Moment hierarchy for the mixed-spin (1/2, 1) Heisenberg model on the two-sublattice square-octagon lattice, J = (1, 1)

Spins 1/2 (A sites) and 1 (B sites) sit on the infinite square-octagon lattice (4.8²). Its 2D cell has eight sites (A1 to A4, B1 to B4), and B3(0,−1) is B3 shifted by (0,−1) cells. Each cell's twelve bonds form two symmetry classes:
class 1, J₁ = 1: A1–B3, A1–B4, A2–B1, A2–B2, A3–B1, A3–B2, A4–B3, A4–B4 (making squares)
class 2, J₂ = 1: A1–B1, A2–B3(0,−1), A3–B4(−1,0), A4–B2(1,1) (making dimers)
H = Σ J Sᵢ·Sⱼ counts each bond once, with ħ = 1. Bound the ground-state energy per site, e.

Bounds and proved ranges are rounded outwards (lower ends down, upper ends up). Gaps and percentages come from the printed numbers.

Let c₁, c₂ be the means of ⟨S·S⟩ over each class. Then e = c₁ + 0.5 c₂. Squares give a first bound. Their four-spin terms cancel by S×S = iS, and an unbonded pair is given its extreme S·S.
Let S be A1's spin, and L₁ the sum over B3, B4 and L₂ the spin of B1. For U = −4S − 0.5 L₁ − 0.5 L₂ + iS×(L₁ + L₂) and V = 2 + S·(L₁ + L₂),
  0 ≤ U†·U + V² = 16 + 14S·L₁ + 14S·L₂ + L₁² + 2L₁·L₂ + L₂².
On average S·L₁ = 2c₁, S·L₂ = c₂, L₁² ≤ 6, L₁·L₂ ≤ 2 and L₂² = 2, so 28c₁ + 14c₂ ≥ −28.
Multiplying by 1/28 gives e ≥ −1.0000.

Any state bounds e from above. These repeat a unit along the given cell vectors, perhaps with commuting or disjoint gates on top, so that interval arithmetic can evaluate them on the infinite lattice.
optimized unit | repeated by | e ≤
eight unentangled spins | (1,0) (0,1) | −0.75 + 10⁻⁶
eight spins with 12 commuting gates exp(−iθSᶻSᶻ), one a bond, in local axes | (1,0) (0,1) | −0.9342
two 12-site clusters | (1,0) (0,3) | −0.9174
two 12-site clusters joined by seven 3-site and one 2-site gate | (1,0) (0,3) | −0.9597

The matrix ⟨P†Q⟩ over any list of operators is positive semidefinite in every state. A ground state averaged over symmetries keeps its energy, so entries can be equated under translations and 8 point operations, and many vanish or coincide by spin symmetries and time reversal. Optimizing over the remaining entries, or moments, is a semidefinite program, whose dual certificate is verified in interval arithmetic. Lists are centred on A1 and B1, with 1 included, and reach is the sum of an operator's sites' distances from the centre, in bonds. For example, with A1, B3, B1 as sites 0 to 2, the matrix's real part, summed over components, includes
P \ Q | S₀ | S₁ | S₂ | iS₀×S₁ | iS₀×S₂
S₀ | 3/4 | c₁ | c₂ | −c₁ | −c₂
S₁ | c₁ | 2 | ⟨S₁·S₂⟩ | c₁ | 0
S₂ | c₂ | ⟨S₁·S₂⟩ | 2 | 0 | c₂
iS₀×S₁ | −c₁ | c₁ | 0 | 1 − (1/2)c₁ | (1/2)⟨S₁·S₂⟩
iS₀×S₂ | −c₂ | 0 | c₂ | (1/2)⟨S₁·S₂⟩ | 1 − (1/2)c₂

rung | operators added (how many at each centre) | moments | e ≥ | relative gap to −0.9597 | uncertified c₁, c₂ | seconds
1 | Sᵢ to reach 1 (4+4) | 6 | −1.8372 | 91% | −1.22, −1.22 | <0.1
2 | Sᵢ to reach 6 (57+57) | 130 | −1.8372 | 91% | −1.22, −1.22 | <0.1
3 | Sᵢ·Sⱼ on bonds to reach 7 (33+33) | 225 | −1.1931 | 24% | −0.80, −0.80 | 0.2
4 | Sᵢ×Sⱼ on bonds to reach 7 (33+33) | 410 | −1.0291 | 7.2% | −0.69, −0.67 | 0.4
5 | rank-2 SᵢSⱼ on bonds to reach 7 (33+33) | 410 | −1.0291 | 7.2% | −0.69, −0.67 | 0.5
6 | products of spins two steps apart to reach 2 (24+24) | 750 | −0.9793 | 2.0% | −0.66, −0.64 | 0.9
7 | three-spin products to reach 4 (40+40) | 1372 | −0.9733 | 1.4% | −0.66, −0.64 | 3
8 | Sᵢ to reach 8 (97+97); Sᵢ·Sⱼ on bonds to reach 11 (72+72); Sᵢ×Sⱼ on bonds to reach 11 (72+72); rank-2 SᵢSⱼ on bonds to reach 11 (72+72); products of spins two steps apart to reach 10 (300+300); three-spin products to reach 8 (112+112) | 6997 | −0.9711 | 1.2% | −0.66, −0.63 | 170
Rank 2 is the symmetric traceless part of the tensor product, and pairs two steps apart get all three products. Three-spin products live on connected triples, as Sᵢ(Sⱼ·Sₖ) and Sᵢ·(Sⱼ×Sₖ). The levels of a three-arm star require 2c₁ + c₂ ≥ −2, but rungs 1, 2, 3, 4 and 5 have −3.66, −3.66, −2.40, −2.05 and −2.05. Rung 6 has −1.96.

Starting from rung 7's −0.9733, each group of operators is either dropped or extended by one shell, and the extensions' gains were used to choose rung 8:
operators | e ≥ if dropped | next reach (how many) | moments | e ≥ if extended
Sᵢ | −0.9827 | 7 (76+76) | 1602 | −0.9733
Sᵢ·Sⱼ on bonds | −0.9739 | 9 (51+51) | 1476 | −0.9733
Sᵢ×Sⱼ on bonds | −0.9873 | 9 (51+51) | 1580 | −0.9732
rank-2 SᵢSⱼ on bonds | −0.9733 | 9 (51+51) | 1684 | −0.9733
products of spins two steps apart | −0.9756 | 4 (60+60) | 1699 | −0.9724
three-spin products | −0.9793 | 5 (52+52) | 1612 | −0.9731
Dropping Sᵢ×Sⱼ on bonds costs most, 0.014 or 103% of that rung's gap. Of the extensions that were run, that of products of spins two steps apart gains most, 0.0009 or 6.6% of that rung's gap. Adding Sᵢ·Sⱼ on bonds gained 0.6441 at first, but only 0.0006 of that is lost by dropping them now.

Rung 8 raises the −1.0000 worked out above to −0.9711, with a separate certificate that isn't printed. So −0.9711 ≤ e ≤ −0.9597, which is 0.2097 to 0.2211 below the unentangled state's −0.75. Quantum Monte Carlo on 800 sites at temperature 1/20 gives an uncertified −0.9623 ± 0.0002, 77% of the way from the lower bound to the upper. Minimizing and maximizing a mean under rung 7 and e ≤ −0.9597 bounds it too.
symmetry-averaged mean | rung 8, uncertified | best trial state | proved range
c₁ | −0.655 | −0.651 | −0.708 to −0.584
c₂ | −0.632 | −0.617 | −0.751 to −0.503
S·S on A1–A4 (2 steps) | 0.222 | not run | 0.163 to 0.248
S·S on A1–A2 (2 steps) | 0.185 | not run | 0.134 to 0.222
S·S on A1–B2 (3 steps) | −0.374 | not run | −0.521 to −0.199
S·S on A1–B2(1,0) (3 steps) | −0.359 | not run | −0.493 to −0.214
S·S on A1–A4(−1,0) (4 steps) | 0.153 | not run | not run

At other values of J₂, rung 7 and a state with commuting gates, its repeating unit and angles chosen afresh for each row, give these bounds, beside the rung's uncertified means:
J₂ | e ≥ | e ≤ | relative gap | c₁ | c₂ | S·S on A1–A4
0.25 | −0.7850 | −0.7391 | 6.2% | −0.74 | −0.34 | 0.25
0.5 | −0.8351 | −0.7950 | 5.0% | −0.72 | −0.46 | 0.24
0.75 | −0.8987 | −0.8603 | 4.5% | −0.69 | −0.56 | 0.23
1.25 | −1.0568 | −1.0157 | 4.0% | −0.62 | −0.70 | 0.21
1.5 | −1.1473 | −1.1037 | 4.0% | −0.59 | −0.75 | 0.20
2 | −1.3444 | −1.2955 | 3.8% | −0.52 | −0.82 | 0.17